What an optimal T2′ certificate looks like

Example 1: the molecule C₃H₅NS (SMILES C=NC(C)=S), in 6-31G

The molecule C₃H₅NS (SMILES C=NC(C)=S, with its heavy atoms numbered from the left). Its nuclei are fixed at these points, in Å:
C1 −0.158 0.429 −2.13
N 0.344 −0.108 −1.121
C3 0.023 −0.308 0.151
C4 −0.084 −1.73 0.599
S −0.003 0.959 1.2
H6 −1.192 0.768 −2.182
H7 0.459 0.554 −3.01
H8 −0.383 −1.762 1.642
H9 0.882 −2.222 0.489
H10 −0.808 −2.268 −0.012
We keep 28 electrons in 50 localized RHF/6-31G orbitals, and freeze 18 core electrons. Filled in Hartree–Fock: 1 = σ(C1–N), 2 = π(C1–N), 3 = σ(C1–H6), 4 = σ(C1–H7), 5 = sp(N), 6 = σ(N–C3), 7 = σ(C3–C4), 8 = σ(C3–S), 9 = π(C3–S), 10 = σ(C4–H8), 11 = σ(C4–H9), 12 = σ(C4–H10), 13 = s(S), 14 = p(S). Empty: 15 = σ*(C1–N), 16 = π*(C1–N), 17 = σ*(C1–H6), 18 = σ*(C1–H7), 19 = σ*(N–C3), 20 = σ*(C3–C4), 21 = σ*(C3–S), 22 = π*(C3–S), 23 = σ*(C4–H8), 24 = σ*(C4–H9), 25 = σ*(C4–H10). Outer (empty, and beyond the valence shells): 26–29 = s, px, py, pz on C1; 30–33 = s, px, py, pz on N; 34–37 = s, px, py, pz on C3; 38–41 = s, px, py, pz on C4; 42–45 = s, px, py, pz on S; 46 = s on H6; 47 = s on H7; 48 = s on H8; 49 = s on H9; 50 = s on H10.

H is the Hamiltonian in these orbitals, defined by its integrals rounded to doubles, and E₀ is its lowest singlet energy, in this finite basis and not the continuum. Energies are in millihartree, measured from the Hartree–Fock energy, rounded to −568.32266 hartree. Hartree–Fock means the solution that our iterations reach, which need not be the lowest. Bounds are proved, rounding errors included, and other numbers are only computed. The bounds are rounded outwards, and the windows between them come from the printed numbers. A solve can stop short of its optimum, usually by under 0.1 millihartree, so two solves of the same program can differ slightly.

A lower bound L comes from a semidefinite program that writes H − L as a sum of squares, plus terms that vanish at this electron number and spin. The P, Q and G conditions supply the squares O†O in which O is a sum of terms a_p a_q (P), of terms a†_p a†_q (Q), or of terms a†_p a_q and a constant (G). The T2′ condition supplies (C + u)†(C + u) + (C + v)(C + v)†, whose three-body parts cancel. Here C is a sum of cubic terms a†_p a_q a_r, and u and v are sums of single annihilators. We use the doublet part of T2′, in which C has spin ½ and is a sum of terms E_pq a_r, where E_pq = a†_p↑ a_q↑ + a†_p↓ a_q↓. The dual program minimizes the energy over one- and two-electron density matrices that give the vanishing terms a zero mean and no allowed square a negative one. No real state need have these relaxed density matrices. A square's mean is a quadratic form in its coefficients, so each condition says that this form's matrix has no negative eigenvalue. To write it, we normal-order the terms with respect to Hartree–Fock, and count distinct products of spin-orbital operators as orthonormal.

An upper bound comes from a trial state, for which we try two or more choices of orbitals and starting point, suggested by a rough solve with T2′, and keep the most promising. Apart from the bound, we compute the state's second-order perturbation correction, from a random sample of its terms if there are too many to sum. After the rough solve, each solve starts near the trial state's density matrices or from an earlier solution, so a relaxed value that hardly affects the lower bound can stay too close to the trial state's.

A selected-CI trial state of about 500,000 determinants in localized orbitals gives E₀ ≤ −453.4, and second-order perturbation theory would lower its energy by 23.5. P, Q and G give E₀ ≥ −679.5, so the window between the bounds is 226.1 wide. Adding T2′ gives E₀ ≥ −495.6, a window of 42.2.

Where the energy is. The pair energy of two occupied orbitals is the mean of the terms of H that move an electron from each into the empty orbitals.
pair (a selection) | in the trial state | relaxed, with P, Q and G | relaxed, with T2′ too
1,2: σ(C1–N), π(C1–N) | −20.7 | −27.6 | −22.3
2,2: π(C1–N), π(C1–N) | −27.0 | −31.5 | −27.9
3,3: σ(C1–H6), σ(C1–H6) | −17.6 | −25.0 | −18.8
4,4: σ(C1–H7), σ(C1–H7) | −17.6 | −24.7 | −18.8
10,10: σ(C4–H8), σ(C4–H8) | −17.5 | −24.1 | −18.6
11,11: σ(C4–H9), σ(C4–H9) | −17.2 | −23.8 | −18.4
12,12: σ(C4–H10), σ(C4–H10) | −17.4 | −24.0 | −18.5

Where the slack is. The certificate isn't unique, since a conserved quantity such as N̂ times an annihilator can be moved between C and u and v. We move all of those out of C, which makes its coefficients traceless. A block's weight is the sum of its squared coefficients, its rank counts its orthogonal squares that weigh over 1 millihartree, and its slack is the mean of its squares in the trial state. The slacks add up to the window, apart from rounding. A spin multiplet of squares counts once in the rank, and in full in the weight. With T2′, the ranks can depend on how many squares our solver starts with, and need not be what the optimum requires. With P, Q and G alone:
block | rank | weight | slack
singlet P | 607 | 24000 | 19.86
triplet P | 453 | 47000 | 16.44
singlet Q | 50 | 3700 | 16.27
triplet Q | 10 | 650 | 2.59
singlet G | 480 | 57000 | 136.07
triplet G | 279 | 25000 | 34.77
With T2′:
block | rank | weight | slack
singlet P | 179 | 11000 | 0.59
triplet P | 134 | 7100 | 0.03
singlet Q | 8 | 630 | 0.31
triplet Q | 0 | under 1 | 0.00
singlet G | 34 | 4400 | 5.57
triplet G | 17 | 270 | 0.01
T2′ | 52 | 71000 | 35.59

Dressed annihilators. The Hartree–Fock state is annihilated by a_s if s is empty and by a†_s if s is filled. So call a_s the leading term of s, in u if s is empty and in v if it is filled. Let Z be the Gram matrix of the T2′ squares' coefficients, shared equally between the two spins, and let W be its block on the leading terms. Column s of Z W⁻¹ defines a square τ_s with the coefficient 1 on the leading term of s and 0 on the other leading terms. With no repulsion, W could be f − μ on the empty orbitals and μ − f on the filled ones, for the Fock matrix f and a Fermi level μ. The table compares them, for the valence orbitals and one outer orbital of each type. It then gives, in thousandths, the trial state's mean of the leading term's square alone (n_s or 1 − n_s, for one spin), its mean of τ_s, and the mean of τ_s at the relaxed density matrices of P, Q and G, where a negative value is a violation. We start the solver with each W_ss near |f_ss − μ|. We stop it once the bound has settled, so a W_ss that hardly affects the bound can still be well off its optimal value.
orbital (a selection) | f_ss | W_ss | leading term alone | τ_s | τ_s, relaxed
1 σ(C1–N) | −1103 | 716 | 10.3 | 1.11 | −9.8
2 π(C1–N) | −510 | 225 | 40.5 | 2.52 | −16.9
3 σ(C1–H6) | −745 | 426 | 12.2 | 1.29 | −8.7
4 σ(C1–H7) | −741 | 425 | 12.1 | 1.19 | −8.1
5 sp(N) | −551 | 212 | 16.3 | 3.97 | −13.0
6 σ(N–C3) | −1025 | 641 | 11.5 | 1.51 | −11.6
7 σ(C3–C4) | −798 | 450 | 13.4 | 1.87 | −15.3
8 σ(C3–S) | −829 | 495 | 14.0 | 1.83 | −12.1
9 π(C3–S) | −380 | 129 | 31.4 | 4.78 | −11.6
10 σ(C4–H8) | −678 | 375 | 12.4 | 1.20 | −8.6
11 σ(C4–H9) | −687 | 386 | 12.5 | 1.20 | −9.4
12 σ(C4–H10) | −687 | 385 | 12.5 | 1.20 | −9.0
13 s(S) | −700 | 400 | 7.2 | 1.33 | −9.0
14 p(S) | −343 | 68 | 7.6 | 2.78 | 13.3
15 σ*(C1–N) | 855 | 693 | 9.7 | 0.99 | −6.9
16 π*(C1–N) | 196 | 100 | 38.7 | 4.52 | −9.7
17 σ*(C1–H6) | 600 | 497 | 10.2 | 0.94 | −5.0
18 σ*(C1–H7) | 604 | 498 | 9.7 | 0.75 | −4.1
19 σ*(N–C3) | 739 | 584 | 11.6 | 1.52 | −11.3
20 σ*(C3–C4) | 605 | 480 | 11.3 | 1.45 | −9.7
21 σ*(C3–S) | 456 | 362 | 14.8 | 1.69 | −10.9
22 π*(C3–S) | 185 | 113 | 36.1 | 5.25 | −32.0
23 σ*(C4–H8) | 627 | 518 | 9.7 | 0.77 | −3.3
24 σ*(C4–H9) | 606 | 500 | 9.8 | 0.84 | −3.2
25 σ*(C4–H10) | 608 | 502 | 9.8 | 0.84 | −3.4
26 outer s(C1) | 942 | 844 | 1.0 | 0.26 | −0.7
27 outer px(C1) | 893 | 797 | 1.3 | 0.31 | −0.4
30 outer s(N) | 1519 | 1357 | 1.6 | 0.33 | −1.0
31 outer px(N) | 1086 | 927 | 3.8 | 0.48 | −0.9
42 outer s(S) | 530 | 459 | 3.5 | 0.58 | −1.2
43 outer px(S) | 576 | 508 | 2.8 | 0.48 | −1.4
46 outer s(H6) | 821 | 729 | 1.1 | 0.26 | 0.0

Off the diagonal:
orbitals (a selection) | f_st | W_st
8,13 (occupied) | −207 | 177
1,6 (occupied) | −171 | 149
5,6 (occupied) | −125 | 109
6,8 (occupied) | −113 | 99
25,50 (empty) | 403 | 342
23,48 (empty) | 401 | 341
24,49 (empty) | 400 | 339
18,47 (empty) | 398 | 336

Double excitations. If the state has the amplitude t on the excitation i↑ j↓ → a↑ b↓, then to first order τ_a needs the term −t E_bj a_i and τ_i the term t E_jb a_a, in order to vanish on it. First-order perturbation theory with the diagonal of f gives t = −(ai|bj)/Δ, where Δ = f_aa + f_bb − f_ii − f_jj. The trial state's counterpart is ⟨a†_a↑ a†_b↓ a_j↓ a_i↑⟩.
i,j → a,b (a selection) | (ai|bj) | Δ | first-order t | trial state | coefficient in τ_a | in τ_i
1,1 → 15,15: σ(C1–N), σ(C1–N) → σ*(C1–N), σ*(C1–N) | 161 | 3916 | −0.041 | −0.047 | 0.046 | −0.045
1,2 → 15,16: σ(C1–N), π(C1–N) → σ*(C1–N), π*(C1–N) | 121 | 2664 | −0.045 | −0.044 | 0.048 | −0.045
2,2 → 16,16: π(C1–N), π(C1–N) → π*(C1–N), π*(C1–N) | 155 | 1412 | −0.110 | −0.154 | 0.156 | −0.156
3,3 → 17,17: σ(C1–H6), σ(C1–H6) → σ*(C1–H6), σ*(C1–H6) | 157 | 2690 | −0.058 | −0.078 | 0.070 | −0.066
3,3 → 46,46: σ(C1–H6), σ(C1–H6) → outer s(H6), outer s(H6) | 73 | 3132 | −0.023 | −0.024 | 0.024 | −0.019
4,4 → 18,18: σ(C1–H7), σ(C1–H7) → σ*(C1–H7), σ*(C1–H7) | 158 | 2690 | −0.059 | −0.078 | 0.071 | −0.065
5,5 → 22,22: sp(N), sp(N) → π*(C3–S), π*(C3–S) | 62 | 1472 | −0.042 | −0.046 | 0.050 | −0.062
5,5 → 31,31: sp(N), sp(N) → outer px(N), outer px(N) | 78 | 3274 | −0.024 | −0.027 | 0.029 | −0.010
6,5 → 19,22: σ(N–C3), sp(N) → σ*(N–C3), π*(C3–S) | −70 | 2500 | 0.028 | 0.030 | −0.031 | 0.032
6,6 → 19,19: σ(N–C3), σ(N–C3) → σ*(N–C3), σ*(N–C3) | 169 | 3528 | −0.048 | −0.057 | 0.055 | −0.057
7,7 → 20,20: σ(C3–C4), σ(C3–C4) → σ*(C3–C4), σ*(C3–C4) | 152 | 2806 | −0.054 | −0.068 | 0.069 | −0.061
8,8 → 21,21: σ(C3–S), σ(C3–S) → σ*(C3–S), σ*(C3–S) | 127 | 2570 | −0.049 | −0.058 | 0.058 | −0.058
8,9 → 21,22: σ(C3–S), π(C3–S) → σ*(C3–S), π*(C3–S) | 83 | 1850 | −0.045 | −0.049 | 0.050 | −0.053
9,9 → 22,22: π(C3–S), π(C3–S) → π*(C3–S), π*(C3–S) | 92 | 1130 | −0.081 | −0.113 | 0.106 | −0.132
10,10 → 23,23: σ(C4–H8), σ(C4–H8) → σ*(C4–H8), σ*(C4–H8) | 158 | 2610 | −0.061 | −0.080 | 0.078 | −0.062
11,11 → 24,24: σ(C4–H9), σ(C4–H9) → σ*(C4–H9), σ*(C4–H9) | 155 | 2586 | −0.060 | −0.080 | 0.078 | −0.061
12,12 → 50,50: σ(C4–H10), σ(C4–H10) → outer s(H10), outer s(H10) | 74 | 3122 | −0.024 | −0.024 | 0.024 | −0.018
13,13 → 21,21: s(S), s(S) → σ*(C3–S), σ*(C3–S) | 54 | 2312 | −0.023 | −0.027 | 0.030 | −0.037
14,14 → 45,45: p(S), p(S) → outer pz(S), outer pz(S) | 39 | 1850 | −0.021 | −0.023 | 0.026 | −0.009

Other terms. These are the largest coefficients of E_pq a_r in some of the τ_s. Before each we give the integral (sr|pq), to which its product with a†_s contributes.

τ_2, led by π(C1–N):
p,q,r | (sr|pq) | coefficient
28,28,16: outer py(C1), outer py(C1), π*(C1–N) | 85 | −0.20
4,4,16: σ(C1–H7), σ(C1–H7), π*(C1–N) | 101 | −0.18
3,3,16: σ(C1–H6), σ(C1–H6), π*(C1–N) | 103 | −0.18
18,18,16: σ*(C1–H7), σ*(C1–H7), π*(C1–N) | 92 | −0.18
17,17,16: σ*(C1–H6), σ*(C1–H6), π*(C1–N) | 92 | −0.17
26,26,16: outer s(C1), outer s(C1), π*(C1–N) | 69 | −0.16
2,16,16: π(C1–N), π*(C1–N), π*(C1–N) | 155 | −0.16
29,29,16: outer pz(C1), outer pz(C1), π*(C1–N) | 64 | −0.15

τ_7, led by σ(C3–C4):
p,q,r | (sr|pq) | coefficient
20,20,7: σ*(C3–C4), σ*(C3–C4), σ(C3–C4) | 635 | −0.13
7,7,7: σ(C3–C4), σ(C3–C4), σ(C3–C4) | 700 | −0.12
38,20,20: outer s(C4), σ*(C3–C4), σ*(C3–C4) | −32 | 0.10
23,23,20: σ*(C4–H8), σ*(C4–H8), σ*(C3–C4) | −94 | 0.09
25,25,20: σ*(C4–H10), σ*(C4–H10), σ*(C3–C4) | −95 | 0.09
40,40,20: outer py(C4), outer py(C4), σ*(C3–C4) | −73 | 0.09
24,24,20: σ*(C4–H9), σ*(C4–H9), σ*(C3–C4) | −94 | 0.09
10,10,20: σ(C4–H8), σ(C4–H8), σ*(C3–C4) | −91 | 0.08

τ_21, led by σ*(C3–S):
p,q,r | (sr|pq) | coefficient
13,13,13: s(S), s(S), s(S) | 35 | 0.11
13,13,8: s(S), s(S), σ(C3–S) | −83 | −0.08
13,13,21: s(S), s(S), σ*(C3–S) | 403 | 0.08
8,8,21: σ(C3–S), σ(C3–S), σ*(C3–S) | 550 | 0.07
14,14,8: p(S), p(S), σ(C3–S) | −62 | −0.07
14,14,21: p(S), p(S), σ*(C3–S) | 394 | 0.06
44,44,13: outer py(S), outer py(S), s(S) | 11 | 0.06
21,8,8: σ*(C3–S), σ(C3–S), σ(C3–S) | 127 | 0.06

τ_22, led by π*(C3–S):
p,q,r | (sr|pq) | coefficient
13,13,9: s(S), s(S), π(C3–S) | −97 | −0.28
14,14,9: p(S), p(S), π(C3–S) | −62 | −0.25
42,42,9: outer s(S), outer s(S), π(C3–S) | −52 | −0.23
5,5,5: sp(N), sp(N), sp(N) | −123 | −0.23
43,43,9: outer px(S), outer px(S), π(C3–S) | −59 | −0.22
45,45,9: outer pz(S), outer pz(S), π(C3–S) | −48 | −0.20
44,44,9: outer py(S), outer py(S), π(C3–S) | −47 | −0.20
9,9,9: π(C3–S), π(C3–S), π(C3–S) | −28 | −0.18

How the squares rebuild H. The term a†_s↑ a†_p↓ a_q↓ a_r↑ has the coefficient (sr|pq) in H. The T2′ squares supply it through products of a cubic term with a single operator from u or v, which can carry any of the four indices, and through products of two cubic terms. Up to rounding, the parts in each row add up to the integral.
integral (a selection) | value | single s | single r | single p | single q | two cubic terms | P | Q and G
(1,2|1,2) | 68 | 20 | 5 | 20 | 5 | 5 | 0 | 11
(1,2|15,16) | 49 | 15 | 10 | 11 | 7 | 6 | 0 | 0
(1,15|1,15) | 161 | 31 | 35 | 31 | 35 | −2 | 2 | 30
(2,16|32,16) | −72 | −15 | 0 | −23 | 3 | −16 | 1 | −22
(6,19|6,19) | 169 | 34 | 34 | 34 | 34 | 0 | 2 | 31
(9,13|42,43) | 48 | 17 | 15 | 11 | −1 | 5 | 0 | 1
(11,49|24,49) | −73 | −13 | −22 | 1 | −25 | 2 | −15 | −1
(13,14|13,14) | 90 | 12 | 5 | 12 | 5 | 1 | 0 | 55
(24,49|24,49) | 85 | −2 | −10 | −2 | −10 | −4 | 114 | 1
(34,35|34,35) | 86 | 4 | −1 | 4 | −1 | 13 | 66 | 1

Example 2: the molecule CH₃NS₂ (SMILES NC(=S)S) with its C–S3 bond stretched to 1.85 Å, in 6-31G

The definitions and methods carry over from above, with every symbol now referring to this example.

The molecule CH₃NS₂ (SMILES NC(=S)S, with its heavy atoms numbered from the left), with its C–S3 bond stretched from 1.63 to 1.85 Å. Its nuclei are fixed at these points, in Å:
N 1.663 0.011 0
C 0.321 −0.042 0
S3 −0.616 −1.637 0
S4 −0.537 1.503 0
H5 2.181 0.874 0
H6 2.166 −0.861 0
H7 0.537 2.302 0
We keep 24 electrons in 38 localized RHF/6-31G orbitals, and freeze 24 core electrons. Filled in Hartree–Fock: 1 = σ(N–C), 2 = πz(N–C), 3 = σ(N–H5), 4 = σ(N–H6), 5 = σ(C–S3), 6 = πz(C–S3), 7 = σ(C–S4), 8 = s(S3), 9 = p(S3), 10 = sp(S4), 11 = pz(S4), 12 = σ(S4–H7). Empty: 13 = σ*(N–C), 14 = πz*(N–C–S3), 15 = σ*(N–H5), 16 = σ*(N–H6), 17 = σ*(C–S3), 18 = σ*(C–S4), 19 = σ*(S4–H7). Outer (empty, and beyond the valence shells): 20–23 = s, px, py, pz on N; 24–27 = s, px, py, pz on C; 28–31 = s, px, py, pz on S3; 32–35 = s, px, py, pz on S4; 36 = s on H5; 37 = s on H6; 38 = s on H7.

Energies are in millihartree, measured from the Hartree–Fock energy, rounded to −888.95788 hartree.

A selected-CI trial state of about 1 million determinants in localized orbitals gives E₀ ≤ −339.4, and second-order perturbation theory would lower its energy by 12.2. P, Q and G give E₀ ≥ −486.5, so the window between the bounds is 147.1 wide. Adding T2′ gives E₀ ≥ −356.4, a window of 17.0.

Where the energy is.
pair (a selection) | in the trial state | relaxed, with P, Q and G | relaxed, with T2′ too
1,1: σ(N–C), σ(N–C) | −12.9 | −19.6 | −13.4
1,2: σ(N–C), πz(N–C) | −18.4 | −24.1 | −19.2
2,2: πz(N–C), πz(N–C) | −13.7 | −18.8 | −14.2
3,3: σ(N–H5), σ(N–H5) | −17.9 | −24.5 | −18.5
4,4: σ(N–H6), σ(N–H6) | −17.8 | −24.3 | −18.4
5,5: σ(C–S3), σ(C–S3) | −13.9 | −20.1 | −14.5
5,6: σ(C–S3), πz(C–S3) | −16.1 | −19.9 | −16.9
12,12: σ(S4–H7), σ(S4–H7) | −16.9 | −20.8 | −17.4

Where the slack is. With P, Q and G alone:
block | rank | weight | slack
singlet P | 321 | 14000 | 12.26
triplet P | 226 | 26000 | 10.23
singlet Q | 44 | 3500 | 12.40
triplet Q | 12 | 1100 | 3.93
singlet G | 312 | 39000 | 83.87
triplet G | 181 | 17000 | 24.28
With T2′:
block | rank | weight | slack
singlet P | 112 | 6200 | 0.21
triplet P | 73 | 3700 | 0.02
singlet Q | 10 | 820 | 0.26
triplet Q | 0 | under 1 | 0.00
singlet G | 25 | 3200 | 2.32
triplet G | 14 | 260 | 0.01
T2′ | 38 | 47000 | 14.04

Dressed annihilators.
orbital (a selection) | f_ss | W_ss | leading term alone | τ_s | τ_s, relaxed
1 σ(N–C) | −1045 | 668 | 13.3 | 0.72 | −11.6
2 πz(N–C) | −539 | 222 | 21.1 | 1.46 | −15.4
3 σ(N–H5) | −922 | 589 | 12.6 | 0.57 | −8.8
4 σ(N–H6) | −902 | 572 | 12.6 | 0.56 | −8.5
5 σ(C–S3) | −733 | 415 | 23.7 | 1.15 | −15.4
6 πz(C–S3) | −344 | 99 | 34.0 | 2.83 | −6.7
7 σ(C–S4) | −811 | 492 | 17.5 | 0.99 | −14.5
8 s(S3) | −738 | 441 | 8.9 | 0.63 | −8.9
9 p(S3) | −332 | 69 | 10.0 | 1.69 | 2.2
10 sp(S4) | −703 | 414 | 9.5 | 0.75 | −8.9
11 pz(S4) | −444 | 178 | 10.8 | 1.05 | −8.6
12 σ(S4–H7) | −763 | 478 | 14.5 | 0.60 | −7.9
13 σ*(N–C) | 659 | 499 | 13.1 | 0.75 | −9.6
14 πz*(N–C–S3) | 126 | 51 | 47.5 | 3.67 | −39.5
15 σ*(N–H5) | 537 | 405 | 10.7 | 0.56 | −2.6
16 σ*(N–H6) | 545 | 415 | 10.5 | 0.52 | −3.2
17 σ*(C–S3) | 294 | 203 | 25.3 | 1.32 | −11.7
18 σ*(C–S4) | 293 | 204 | 18.5 | 1.22 | −10.4
19 σ*(S4–H7) | 318 | 242 | 15.3 | 0.82 | −4.9
20 outer s(N) | 1433 | 1283 | 1.2 | 0.13 | −0.6
21 outer px(N) | 938 | 824 | 1.6 | 0.18 | −0.7
24 outer s(C) | 1114 | 982 | 1.4 | 0.19 | −1.0
25 outer px(C) | 782 | 693 | 2.5 | 0.30 | −2.8
28 outer s(S3) | 547 | 463 | 4.2 | 0.29 | −1.2
29 outer px(S3) | 598 | 521 | 4.4 | 0.26 | −1.3
36 outer s(H5) | 834 | 726 | 0.9 | 0.13 | 0.0

Off the diagonal:
orbitals (a selection) | f_st | W_st
5,8 (occupied) | −186 | 156
10,12 (occupied) | −180 | 164
7,10 (occupied) | −163 | 141
1,3 (occupied) | −160 | 137
15,36 (empty) | 392 | 327
16,37 (empty) | 390 | 325
19,38 (empty) | 304 | 254
22,26 (empty) | −257 | −246

Double excitations.
i,j → a,b (a selection) | (ai|bj) | Δ | first-order t | trial state | coefficient in τ_a | in τ_i
1,1 → 13,13: σ(N–C), σ(N–C) → σ*(N–C), σ*(N–C) | 166 | 3408 | −0.049 | −0.058 | 0.055 | −0.057
1,2 → 13,14: σ(N–C), πz(N–C) → σ*(N–C), πz*(N–C–S3) | 91 | 2369 | −0.038 | −0.041 | 0.040 | −0.043
2,2 → 14,14: πz(N–C), πz(N–C) → πz*(N–C–S3), πz*(N–C–S3) | 85 | 1330 | −0.064 | −0.069 | 0.063 | −0.086
2,2 → 23,23: πz(N–C), πz(N–C) → outer pz(N), outer pz(N) | 101 | 2880 | −0.035 | −0.036 | 0.039 | −0.018
3,3 → 15,15: σ(N–H5), σ(N–H5) → σ*(N–H5), σ*(N–H5) | 170 | 2918 | −0.058 | −0.075 | 0.065 | −0.066
4,4 → 16,16: σ(N–H6), σ(N–H6) → σ*(N–H6), σ*(N–H6) | 168 | 2894 | −0.058 | −0.074 | 0.065 | −0.064
5,5 → 17,17: σ(C–S3), σ(C–S3) → σ*(C–S3), σ*(C–S3) | 125 | 2054 | −0.061 | −0.077 | 0.078 | −0.076
6,5 → 14,17: πz(C–S3), σ(C–S3) → πz*(N–C–S3), σ*(C–S3) | −66 | 1497 | 0.044 | 0.062 | −0.066 | 0.068
6,6 → 14,14: πz(C–S3), πz(C–S3) → πz*(N–C–S3), πz*(N–C–S3) | 60 | 940 | −0.064 | −0.088 | 0.076 | −0.087
6,6 → 31,31: πz(C–S3), πz(C–S3) → outer pz(S3), outer pz(S3) | 55 | 1874 | −0.029 | −0.030 | 0.037 | −0.005
7,7 → 18,18: σ(C–S4), σ(C–S4) → σ*(C–S4), σ*(C–S4) | 132 | 2208 | −0.060 | −0.077 | 0.077 | −0.076
8,8 → 17,17: s(S3), s(S3) → σ*(C–S3), σ*(C–S3) | 65 | 2064 | −0.031 | −0.037 | 0.037 | −0.049
9,9 → 29,29: p(S3), p(S3) → outer px(S3), outer px(S3) | 50 | 1860 | −0.027 | −0.032 | 0.033 | −0.013
10,10 → 18,18: sp(S4), sp(S4) → σ*(C–S4), σ*(C–S4) | 46 | 1992 | −0.023 | −0.029 | 0.027 | −0.038
10,10 → 19,19: sp(S4), sp(S4) → σ*(S4–H7), σ*(S4–H7) | 47 | 2042 | −0.023 | −0.030 | 0.033 | −0.036
11,7 → 14,18: pz(S4), σ(C–S4) → πz*(N–C–S3), σ*(C–S4) | −47 | 1674 | 0.028 | 0.032 | −0.038 | 0.037
11,11 → 35,35: pz(S4), pz(S4) → outer pz(S4), outer pz(S4) | 59 | 1908 | −0.031 | −0.037 | 0.037 | −0.016
12,12 → 19,19: σ(S4–H7), σ(S4–H7) → σ*(S4–H7), σ*(S4–H7) | 140 | 2162 | −0.065 | −0.093 | 0.082 | −0.087

Other terms.

τ_6, led by πz(C–S3):
p,q,r | (sr|pq) | coefficient
8,8,14: s(S3), s(S3), πz*(N–C–S3) | 84 | −0.30
28,28,6: outer s(S3), outer s(S3), πz(C–S3) | 337 | −0.29
9,9,14: p(S3), p(S3), πz*(N–C–S3) | 56 | −0.29
31,31,6: outer pz(S3), outer pz(S3), πz(C–S3) | 350 | −0.28
29,29,14: outer px(S3), outer px(S3), πz*(N–C–S3) | 45 | −0.26
28,28,14: outer s(S3), outer s(S3), πz*(N–C–S3) | 47 | −0.26
8,8,6: s(S3), s(S3), πz(C–S3) | 429 | −0.25
29,29,6: outer px(S3), outer px(S3), πz(C–S3) | 316 | −0.24

τ_14, led by πz*(N–C–S3):
p,q,r | (sr|pq) | coefficient
8,8,6: s(S3), s(S3), πz(C–S3) | 84 | 0.33
31,31,6: outer pz(S3), outer pz(S3), πz(C–S3) | 54 | 0.31
28,28,6: outer s(S3), outer s(S3), πz(C–S3) | 47 | 0.31
9,9,6: p(S3), p(S3), πz(C–S3) | 56 | 0.30
29,29,6: outer px(S3), outer px(S3), πz(C–S3) | 45 | 0.28
6,6,6: πz(C–S3), πz(C–S3), πz(C–S3) | 51 | 0.28
30,30,6: outer py(S3), outer py(S3), πz(C–S3) | 44 | 0.28
4,4,2: σ(N–H6), σ(N–H6), πz(N–C) | 116 | 0.22

τ_17, led by σ*(C–S3):
p,q,r | (sr|pq) | coefficient
8,8,8: s(S3), s(S3), s(S3) | 28 | 0.13
8,8,17: s(S3), s(S3), σ*(C–S3) | 415 | 0.13
8,8,5: s(S3), s(S3), σ(C–S3) | −88 | −0.10
9,9,17: p(S3), p(S3), σ*(C–S3) | 387 | 0.09
5,5,17: σ(C–S3), σ(C–S3), σ*(C–S3) | 504 | 0.08
9,9,5: p(S3), p(S3), σ(C–S3) | −64 | −0.08
17,5,5: σ*(C–S3), σ(C–S3), σ(C–S3) | 125 | 0.08
17,17,17: σ*(C–S3), σ*(C–S3), σ*(C–S3) | 482 | 0.08

τ_18, led by σ*(C–S4):
p,q,r | (sr|pq) | coefficient
10,10,7: sp(S4), sp(S4), σ(C–S4) | −90 | −0.12
10,10,18: sp(S4), sp(S4), σ*(C–S4) | 385 | 0.12
11,11,7: pz(S4), pz(S4), σ(C–S4) | −61 | −0.11
10,10,10: sp(S4), sp(S4), sp(S4) | 18 | 0.10
12,12,7: σ(S4–H7), σ(S4–H7), σ(C–S4) | −64 | −0.10
19,19,7: σ*(S4–H7), σ*(S4–H7), σ(C–S4) | −62 | −0.09
7,7,18: σ(C–S4), σ(C–S4), σ*(C–S4) | 530 | 0.09
32,32,7: outer s(S4), outer s(S4), σ(C–S4) | −43 | −0.08

How the squares rebuild H.
integral (a selection) | value | single s | single r | single p | single q | two cubic terms | P | Q and G
(3,15|3,15) | 170 | 38 | 32 | 38 | 32 | −7 | 14 | 24
(3,36|15,36) | −68 | −17 | −18 | 1 | −22 | 2 | −15 | 0
(4,16|4,16) | 168 | 36 | 33 | 36 | 33 | −8 | 14 | 24
(5,8|17,8) | −33 | 3 | −13 | −1 | −14 | −1 | 0 | −6
(6,8|6,8) | 81 | 3 | 14 | 3 | 14 | −3 | 0 | 51
(6,8|28,31) | 56 | 15 | 20 | 14 | 0 | 5 | 0 | 1
(6,8|31,8) | −34 | −1 | −8 | −13 | −10 | 0 | 0 | −3
(8,9|8,9) | 94 | 15 | 6 | 15 | 6 | 1 | 0 | 53
(8,9|28,29) | 52 | 28 | 7 | 2 | 7 | 8 | 0 | 0
(12,38|19,38) | −75 | −14 | −24 | 0 | −22 | 3 | −18 | 0
(15,36|15,36) | 92 | −5 | −8 | −5 | −8 | −5 | 120 | 2
(16,37|16,37) | 95 | −5 | −4 | −5 | −4 | −3 | 115 | 2